Bounds from concavity in the t–J model on the zigzag ladder at n = 2/3

Spin-½ electrons move on an infinite one-dimensional lattice, and the operators c are projected so that no site is doubly occupied. The bonds are of two types:
  α (first neighbours): j–(j+1), with t = 1, J = 1.5
  β (second neighbours): j–(j+2), with t = 0.3, J = 0.14
Each site has four bonds.

  H = Σ_bonds [−t T_ij + J(S_i·S_j − (1/4) n_i n_j)],

with T_ij = Σ_σ (c†_iσ c_jσ + h.c.), n_i = n_i↑ + n_i↓ and S_i the spin at i. There are n = 2/3 electrons per site, and e is the ground-state energy per site. Let x = 0.3 be the hopping on the β bonds. What do energy bounds at other values of x prove about w = ⟨∂H/∂x⟩ per site, in any ground state at x = 0.3?

Bounds on e and w are rounded outwards (lower ones down, upper ones up). Gaps come from the printed numbers.

Here w = −⟨T_ij on β bonds⟩, averaged over equivalent terms. The ground state at x = 0.3 is a trial state at any other x, so e(x) ≤ e(0.3) + (x − 0.3)w. A lower bound at a larger x therefore limits w from below, and one at a smaller x from above.

Lower bounds come from Anderson's argument. In a symmetry-averaged state equivalent terms have equal means, so one cell of H − μ Σ n_i has the same mean as any cluster operator h with the same total coefficient for each type of term. That mean is at least the lowest level of h over all particle numbers. The coefficients are optimized on the sites 0 1 2 3 4, and then on 0 1 2 3 4 5 6 7 8 9, there with T_ij and S_i·S_j allowed on further pairs, in 7 s a point. Upper bounds are from matrix-product states of bond dimension up to 56. The gap between the two is given relative to the energy that the upper bound gains over uncorrelated sites, filled at random.

At x = 0.3, with sites numbered from 1 as listed, the coefficients on five sites, at μ = −0.41, round to
  h = −0.17(T_12 + T_45)/2 − 0.83(T_23 + T_34)/2 − 0.35(T_13 + T_35)/2 + 0.05 T_24 + 0.15(S_1·S_2 + S_4·S_5)/2 + 1.35(S_2·S_3 + S_3·S_4)/2 + 0.21(S_1·S_3 + S_3·S_5)/2 − 0.07 S_2·S_4 − 0.09(n_1 n_2 + n_4 n_5)/2 − 0.285(n_2 n_3 + n_3 n_4)/2 − 0.09(n_1 n_3 + n_3 n_5)/2 + 0.055 n_2 n_4 − 0.01(n_1 + n_5)/2 + 0.14(n_2 + n_4)/2 + 0.28 n_3.
With 0, 1, 2, … electrons the lowest levels are about 0.00, −0.50, −0.836, −0.877, −0.876, −0.71. The proved minimum gives e ≥ −0.8766 − 0.41 × 2/3 ≥ −1.1500. Keeping more decimals of the minimum gives −1.1499.

At x = 0.6, the coefficients on five sites, at μ = −0.14, round to
  h = −0.22(T_12 + T_45)/2 − 0.78(T_23 + T_34)/2 − 0.71(T_13 + T_35)/2 + 0.11 T_24 − 0.08(S_1·S_2 + S_4·S_5)/2 + 1.58(S_2·S_3 + S_3·S_4)/2 + 0.1(S_1·S_3 + S_3·S_5)/2 + 0.04 S_2·S_4 − 0.3(n_1 n_2 + n_4 n_5)/2 − 0.075(n_2 n_3 + n_3 n_4)/2 − 0.245(n_1 n_3 + n_3 n_5)/2 + 0.21 n_2 n_4 + 0.03(n_1 + n_5)/2 − 0.08(n_2 + n_4)/2 + 0.19 n_3.
The levels are about 0.00, −0.69, −1.13, −1.188, −1.186, −1.07. The proved minimum gives e ≥ −1.1882 − 0.14 × 2/3 ≥ −1.2816. A separate certificate, not shown, has less rounded coefficients, and its own minimum over all particle numbers gives −1.2809.

The table's other lower bounds, including all those on 10 sites, come from separate certificates that are not shown. Unless stated otherwise, what follows uses the better lower bound in each row.
x | lower bound, 5 sites | lower bound, 10 sites | upper bound | uncorrelated sites | gap
0 | −1.0348 | −1.0013 | – | – | –
0.075 | −1.0618 | −1.0249 | – | – | –
0.15 | −1.0900 | −1.0497 | −1.0329 | −0.1822 | 2.0%
0.225 | −1.1194 | −1.0755 | – | – | –
0.3 | −1.1499 | −1.1022 | −1.0827 | −0.1822 | 2.2%
0.45 | −1.2136 | −1.1583 | – | – | –
0.6 | −1.2809 | −1.2174 | −1.1918 | −0.1822 | 2.5%
0.9 | −1.4249 | −1.3432 | – | – | –
1.2 | −1.5799 | −1.4771 | – | – | –

The chords from x = 0.3 are:
  to 0: w ≤ (−1.0827 + 1.0013)/0.3 ≤ −0.271
  to 0.075: w ≤ (−1.0827 + 1.0249)/0.225 ≤ −0.256
  to 0.15: w ≤ (−1.0827 + 1.0497)/0.15 ≤ −0.220
  to 0.225: w ≤ (−1.0827 + 1.0755)/0.075 ≤ −0.096
  to 0.45: w ≥ (−1.1583 + 1.0827)/0.15 ≥ −0.504
  to 0.6: w ≥ (−1.2174 + 1.0827)/0.3 ≥ −0.449
  to 0.9: w ≥ (−1.3432 + 1.0827)/0.6 ≥ −0.435
  to 1.2: w ≥ (−1.4771 + 1.0827)/0.9 ≥ −0.439
So −0.435 ≤ w ≤ −0.271, from x = 0.9 and 0. The trial state has −0.343 (uncertified). With five sites the range is −0.553 to −0.159. The short chord to 0.45 is not the best, and over so small a step the gap 0.0195 amounts to 0.13 in w.

At x = 0.15 the best chords go to 0.6 and 0: w ≥ (−1.2174 + 1.0329)/0.45 ≥ −0.410 and w ≤ (−1.0329 + 1.0013)/0.15 ≤ −0.210, against −0.319 in the trial state.
At x = 0.6 the best chords go to 1.2 and 0.075: w ≥ (−1.4771 + 1.1918)/0.6 ≥ −0.476 and w ≤ (−1.1918 + 1.0249)/0.525 ≤ −0.317, against −0.382 in the trial state.
These two ranges overlap, so they do not prove that w changes at all. Concavity also fills in the table: e(0.375) is at least the average of −1.1022 and −1.1583, so at least −1.1303, and at most −1.0827 + 0.075 × (−0.271) ≤ −1.1030.